Pair binding on a six-site cluster with 14 bonds in the repulsive Hubbard model, over a range of U

The six sites have one orbital each, and the 14 bonds are 1–2–3–4–5–6, 1–3, 1–5, 1–6, 2–4, 2–5, 2–6, 3–5, 3–6 and 4–6. The Hamiltonian is H = −t Σ hᵢⱼ + U Σ nᵢ↑nᵢ↓, where hᵢⱼ = Σσ (c†ᵢσ cⱼσ + h.c.) hops along a bond. Here t = 1, so energies are in units of t.

E(N) is the lowest energy of this finite model with N electrons, and Δ = E(10) + E(8) − 2E(9) is negative when a pair binds. What is its sign throughout 1 ≤ U ≤ 3?

Lower bounds are rounded down, and intervals where Δ's sign is proved are rounded inwards. Percentages come from the printed intervals.

The one-electron levels are −4.702, 0, 1 (three times) and 1.702, so nine free electrons leave an open shell, with five in the three orbitals at 1. Values on a grid prove nothing in between, but each E is a minimum of functions linear in U, and so is concave. It therefore lies above the chord through any two lower bounds, between their points, and below the straight line ⟨H(U)⟩ of any one trial state, whose slope is that state's number of doubly occupied sites. The lower bounds below come from verified Cholesky factorizations (the numbers of multiplets are 225 for N = 8, 90 for N = 9 and 36 for N = 10; 0.3 s in all), and the lines from the lowest state at each point, rounded upwards.

U | E(8) ≥ | line above E(8) | E(9) ≥ | line above E(9) | E(10) ≥ | line above E(10)
1 | −3.1080 | −5.3181 + 2.2102U | −1.1319 | −4.337 + 3.2052U | 0.8347 | −3.3601 + 4.195U
1.24 | −2.5807 | −5.2895 + 2.1846U | −0.3655 | −4.3114 + 3.1824U | 1.8394 | −3.3413 + 4.1781U
1.5 | −2.0158 | −5.2585 + 2.1619U | 0.4591 | −4.2829 + 3.1615U | 2.9235 | −3.319 + 4.1618U
2 | −0.9437 | −5.2008 + 2.1287U | 2.0316 | −4.2281 + 3.1299U | 4.9976 | −3.273 + 4.1354U
2.5 | 0.1143 | −5.1471 + 2.1047U | 3.5904 | −4.1759 + 3.1066U | 7.0597 | −3.2255 + 4.1142U
3 | 1.1620 | −5.0982 + 2.0868U | 5.1391 | −4.1275 + 3.089U | 9.1124 | −3.1788 + 4.0972U

The points were chosen one at a time, each near the middle of a long stretch that was still open. Using every interval's chords and the lines from its two ends, they decide this much:

point added | proved | share of the range left open
1 and 3 | Δ < 0 on (1, 1.06) and (2.97, 3) | 96%
2 | Δ < 0 on (1, 1.11), (1.87, 2.17) and (2.9, 3) | 75%
1.5 | Δ < 0 on (1, 1.22), (1.25, 2.17) and (2.9, 3) | 38%
2.5 | Δ < 0 on (1, 1.223) and (1.249, 3) | 1.3%
1.24 | Δ < 0 on (1, 3) | 0%

Repulsion alone thus binds a pair here: at U = 1.5, two copies of the cluster gain at least 0.0101 (in units of t) by holding 8 and 10 electrons instead of 9 each.